Quantum Max Cut on a polyhedron of 12 triangles and 4 quadrilaterals, with weights

On 12 qubits, hᵢⱼ = (1 − SWAPᵢⱼ)/2 projects on a singlet. Bound the top eigenvalue λ of Σ w hᵢⱼ over the 26 edges:
w = 2 on the path 1–2–…–6, the path 7–8–…–12, 1–3, 1–6, 2–4, 2–6, 3–5, 4–6, 7–10, 7–11, 8–11, 8–12, 9–12, 10–12
w = 1 on 1–10, 3–9, 5–8, 6–7

Bounds are rounded outwards (lower ones down, upper ones up). Percentages come from the printed bounds, and the share of λ that the matching achieves is rounded down.

Any state's score bounds λ from below. A maximum cut, {1,2,4,5,7,9,11,12} | {3,6,8,10}, misses 1–2, 2–4, 4–5, 7–11, 9–12, 11–12, and scores 36/2 as a product state. Singlets on the matching 1–6, 2–4, 3–5, 7–11, 8–12, 9–10 leave 1/4 on the other edges, and score 12 + 36/4 = 21.

From above, a star of d edges has Σh ≤ (d+1)/2, so the positive parts of 2⟨h⟩ − 1 form a fractional matching. Its dual, yᵢ + yⱼ ≥ w with y = 1 on every vertex, gives λ ≤ (48 + 12)/2 = 30.

Squares of Hermitian operators are nonnegative, and expand by h² = h and {hᵢⱼ, hᵢₖ} = (hᵢⱼ + hᵢₖ − hⱼₖ)/2. Images are under the 8 symmetries generated by (3 6)(7 9)(11 12), (1 5)(2 4)(8 10) and (1 7)(2 11)(3 8)(4 12)(5 9)(6 10).
  (4 − 2(h₁,₂ + h₁,₃ + h₁,₆) − h₁,₁₀)² = 16 − 7(h₁,₂ + h₁,₃ + h₁,₆) − 4h₁,₁₀ − 2(h₂,₃ + h₂,₆ + h₃,₆) − (h₂,₁₀ + h₃,₁₀ + h₆,₁₀), weight 18, 4 images
  (5 − 2(h₁,₃ + h₂,₃ + h₃,₄ + h₃,₅) − h₃,₉)² = 25 − 9(h₁,₃ + h₂,₃ + h₃,₄ + h₃,₅) − 5h₃,₉ − 2(h₁,₂ + h₁,₄ + h₁,₅ + h₂,₄ + h₂,₅ + h₄,₅) − (h₁,₉ + h₂,₉ + h₄,₉ + h₅,₉), weight 6, 4 images
  (3 − 2(h₁,₂ + h₁,₃ + h₂,₃))² = 9 − 6(h₁,₂ + h₁,₃ + h₂,₃), weight 5, 8 images
  (3 − 2(h₂,₃ + h₂,₄ + h₃,₄))² = 9 − 6(h₂,₃ + h₂,₄ + h₃,₄), weight 15, 4 images
The weighted sum is ≥ 0, with constant 4×18×16 + 4×6×25 + 8×5×9 + 4×15×9 = 2652. Dropping non-edges, each coefficient of −h should reach 105w:
  1–2, 4–5, 7–11, 9–12: 18×7 + 2×6×2 + 2×5×6 = 210
  8 edges like 1–3: 18×7 + 6×9 + 5×6 = 210
  1–10, 3–9, 5–8, 6–7: 18×4 + 6×5 = 102, short by 3 each
  8 edges like 2–3: 18×2 + 6×9 + 5×6 + 15×6 = 210
  2–4, 11–12: 2×6×2 + 2×15×6 = 204, short by 6 each
Since h ≤ 1, λ ≤ (2652 + 24)/105 < 25.4858.

Diagonalization certifies 24.1585 ≤ λ ≤ 24.1586. Measured from the lower end, the stars are 24% off and these squares 5.5%. At level k of a hierarchy, a semidefinite program finds the best sum of squares of degree-k polynomials in Paulis or swaps:
  Pauli level 1 (15 moments): λ ≤ 32.6408, 35% off
  swap level 1 (243 moments, 0.1 s): λ ≤ 24.2765, 0.49% off
  Pauli level 2 (243 moments, 0.2 s): λ ≤ 24.2095, 0.21% off

Uncertified ⟨h⟩ at swap level 1 (in brackets, the top eigenstate), for one edge of each symmetry class: 0.43 (0.42) on 1–2, 0.65 (0.67) on 1–3, 0.48 (0.42) on 1–10, 0.32 (0.31) on 2–3, 0.86 (0.87) on 2–4.

Total spin 6 scores 0. For each lower total spin S, the top eigenvalue, and its bound from swap level 1 with ⟨hS²⟩ = S(S+1)⟨h⟩ imposed:
  S = 5, irrep [11,1], dimension 12 − 1 = 11: x/2 ≈ 6.823, where x² − 22x + 114 = 0; bound 6.990
  S = 4, irrep [10,2], dimension 66 − 12 = 54: 12.968; bound 13.351
  S = 3, irrep [9,3], dimension 220 − 66 = 154: 17.703; bound 18.217
  S = 2, irrep [8,4], dimension 495 − 220 = 275: 21.640; bound 21.785
  S = 1, irrep [7,5], dimension 792 − 495 = 297: 22.824; bound 23.490
  S = 0, irrep [6,6], dimension 924 − 792 = 132: 24.159; bound 24.275
Only S = 0 has a bound reaching λ.

By the printed squares alone, the matching achieves 21/25.4858 ≥ 82.3% of λ.